Free energy of the Ising model with couplings of both signs in a field on the square lattice with second neighbours

The infinite square lattice with second neighbours has a site at each integer (x,y). Sites that differ by (1,0) or (0,1) share a bond of type 1, and those that differ by (1,−1) or (1,1) share a bond of type 2. Each site has a spin + or −, and δᵢⱼ is 1 for equal spins and 0 otherwise, while uᵢ is 1 for + and 0 for −. The Boltzmann weight has a factor (3/2)^δᵢⱼ for each bond of type 1, (3/4)^δᵢⱼ for each bond of type 2 and (3/2)^uᵢ for each site. Up to a shift of the energy's zero, that is H = −ΣJσᵢσⱼ − hΣσᵢ with βJ₁ = 0.203, βJ₂ = −0.144 and βh = 0.203. Bound κ = lim Z^(1/N), where Z sums these weights on a rectangle of N sites with free boundaries. The free energy per site is −kT ln κ.

Bounds are rounded outwards (lower ones down, upper ones up), and the gaps between them come from the printed numbers.

Let λₙ and μₙ be the growth factors of Z per row on an open strip and on a cylinder, with rows of n sites. Building Z column by column instead uses a matrix S that is symmetric, because the weights are mirror symmetric. Rayleigh's principle for S, with half of a strip as trial vector, gives κ^(n−m) ≥ λₙ/λₘ for odd m < n, and tr Sⁿ gives κⁿ ≤ μₙ for even n (Calkin–Wilf).

Each growth factor is the top eigenvalue of a transfer matrix T. Rows equivalent under spatial symmetry form one class. Entry (i, j) sums the weights of all rows of class j that can follow one of class i.

Strip of 1, on +, −: 4T = [9 4; 6 6], so λ₁ = (15 + √105)/8 ≈ 3.1559.
Strip of 2, on ++, +−, −−: 512T = [2187 1728 768; 1944 2160 864; 1728 1728 972] maps (17, 18, 16) to (80571, 85752, 76032), so 80571/17 ≤ 512λ₂ ≤ 85752/18. Numerically, λ₂ ≈ 9.2808.
Cylinder of 2, joined both ways round, on ++, +−, −−: 16384T = [59049 41472 36864; 69984 63072 31104; 82944 41472 26244] maps (24, 29, 26) to (3578328, 4317408, 3875688), so 4317408/29 ≤ 16384μ₂ ≤ 3578328/24. Numerically, μ₂ ≈ 9.0948.
Strip of 3, on +++, ++−, +−+, +−−, −+−, −−−: 65536T = [531441 419904 186624 331776 82944 147456; 472392 606528 93312 269568 165888 165888; 629856 279936 497664 497664 31104 124416; 559872 404352 248832 404352 62208 139968; 419904 746496 46656 186624 331776 186624; 497664 497664 124416 279936 124416 157464] maps (38, 39, 47, 41, 42, 37) to (67884678, 70148592, 84556224, 73109952, 75753792, 66696696), so 73109952/41 ≤ 65536λ₃ ≤ 75753792/42. Numerically, λ₃ ≈ 27.360.

Each eigenvalue lies between a Rayleigh quotient and the largest ratio (Tv)ᵢ/vᵢ of a positive vector (Collatz–Wielandt), and what follows uses those enclosures unrounded, or the exact values. The table skips some odd n, takes the best m, and gives the least gap so far in ln κ over the estimated entropy, Δ ≈ 0.638 per site.
n | m | κ ≥ | κ ≤ | gap/Δ | time
2 | 1 | 2.9408 | 3.0158 | 3.9% | <0.01 s
3 | 1 | 2.9443 | – | 3.8% | <0.01 s
4 | 3 | 2.9479 | 2.9509 | 0.16% | <0.01 s
5 | 3 | 2.9479 | – | 0.16% | <0.01 s
6 | 5 | 2.94802 | 2.94821 | 0.010% | <0.01 s
8 | 7 | 2.948020 | 2.948035 | 0.00080% | <0.01 s
10 | 9 | 2.9480208 | 2.9480220 | 6.4×10⁻⁵% | 0.01 s
12 | 11 | 2.94802084 | 2.94802095 | 5.8×10⁻⁶% | 0.03 s
13 | 11 | 2.9480208428 | – | 5.7×10⁻⁶% | 0.03 s
14 | 13 | 2.9480208428 | 2.9480208523 | 5.1×10⁻⁷% | 0.1 s

Parity matters here: λ₅/λ₄ = 2.94802125 exceeds κ. The trial vector may also weight the states +, − along each side of the strip: (19, 20) lifts √(λ₃/λ₁) from 2.9443 to 2.9459, and (19, 20) lifts √(λ₅/λ₃) from 2.947989 to 2.948005.

Altogether 1.0811340444 ≤ ln κ ≤ 1.0811340477. With all weights raised to the powers 1 ∓ 0.0002, μ₁₄ gives κ ≤ 2.9477595657 and κ ≤ 2.9482821726. As ln κ is convex in that power, chords to κ ≥ 2.9480208428 bound its slope, the mean log weight per site: 0.443159 ≤ ⟨ln w⟩ ≤ 0.443210. So the entropy has 0.637924 ≤ ln κ − ⟨ln w⟩ ≤ 0.637976.